A renormalized lower bound for the spin-½ Heisenberg chain

Each site n ∈ ℤ has a spin Sₙ of length ½ (ħ = 1), and

H = Σₙ Sₙ·Sₙ₊₁.

Bound the ground-state energy per site, e, by consistent marginals that a matrix-product tensor compresses.

Bounds are rounded outwards (lower ones down, upper ones up). Gaps come from the printed numbers.

Turning every second spin by π about y makes the summand −SˣₙSˣₙ₊₁ + SʸₙSʸₙ₊₁ − SᶻₙSᶻₙ₊₁, and all below is in that frame. Take the matrix-product state with A(↑) = [[8, −1], [−1, 0]] and A(↓) = [[2, 5], [5, 0]]. On the entries 11, 12, 22 of a symmetric M, its transfer map M → ΣAMAᵀ is [[68, 4, 26], [2, 26, 0], [26, 0, 0]], with leading eigenvalue 76.94. Contracting with the fixed point [[0.747, 0.029], [0.029, 0.253]] (shown rounded) on both sides gives ⟨SˣₙSˣₙ₊₁⟩ = 0.1484, ⟨SʸₙSʸₙ₊₁⟩ = −0.1333 and ⟨SᶻₙSᶻₙ₊₁⟩ = 0.1452, so e ≤ −0.4269. Bond dimension χ = 48 gives e ≤ −0.4431. The best product state found has −0.2500, which puts the correlation energy at about 0.1931. Gaps to −0.4431, in brackets below, are fractions of that.

Minimizing the energy over density matrices of a window whose left and right marginals agree gives e ≥ −0.75001 on 2 sites (159%), −0.50001 on 3 (29%), −0.50001 on 4 (29%), −0.468 on 5 (13%), −0.468 on 6 (13%), −0.457 on 7 (7.2%) and −0.457 on 8 (7.2%), the last in 16 s.

Beyond six sites, keep only ω = (1⊗W⊗1)ρ(1⊗W⊗1)ᵀ, of side 4χ², where W sends the inner spins to the product of their matrices: ↑↑ → [[65, −8], [−8, 1]], ↑↓ → [[11, 40], [−2, −5]], ↓↑ → [[11, −2], [40, −5]], ↓↓ → [[29, 10], [10, 25]], and so on. If R and L multiply in one more spin's matrix on the right and on the left, the next length's ω′ ⪰ 0 has tr_right ω′ = (1⊗R)ω(1⊗R)ᵀ and tr_left ω′ = (L⊗1)ω(L⊗1)ᵀ. The state is also averaged over the rotation by π about z and the rotation by π about x, which the six-site ρ must respect. The true state meets all these conditions whatever the tensor, so each entry below is a lower bound on e. A column ends when it stalls, closes the gap or reaches a preset length.

sites | side of ρ | the tensor above | a χ = 3 tensor with energy −0.4357 | a χ = 4 tensor with energy −0.4410
8 | 256 | −0.457 (7.2%), 0.1 s | −0.457 (7.2%), 0.4 s | −0.457 (7.2%), 3 s
12 | 4096 | −0.4525 (4.9%), 0.2 s | −0.4492 (3.2%), 1 s | −0.4490 (3.1%), 15 s
16 | 65536 | −0.4521 (4.7%), 0.3 s | −0.4471 (2.1%), 3 s | −0.4465 (1.8%), 21 s
24 | 2²⁴ | −0.4521 (4.7%), 0.7 s | −0.4462 (1.6%), 4 s | −0.4450 (0.98%), 42 s
32 | 2³² | not run | −0.4460 (1.5%), 6 s | not run

Compression leaves a gap of 0.0019 at best in this table, 7.3 times smaller than the 0.0139 of eight full sites. A random χ = 2 tensor gives −0.4515 (4.4%) on 12 sites, which beats the tensor above there. Altogether −0.4450 ≤ e ≤ −0.4431. The lower bound comes from the table's entry for 24 sites and χ = 4, and the upper from the state with χ = 48, by separate certificates that are not printed.

uncertified mean, in the turned frame | optimum on 24 sites, χ = 4 | a trial state of large χ
SˣₙSˣₙ₊₁ | 0.1484 | 0.1477
SʸₙSʸₙ₊₁ | −0.1482 | −0.1477
SᶻₙSᶻₙ₊₁ | 0.1483 | 0.1477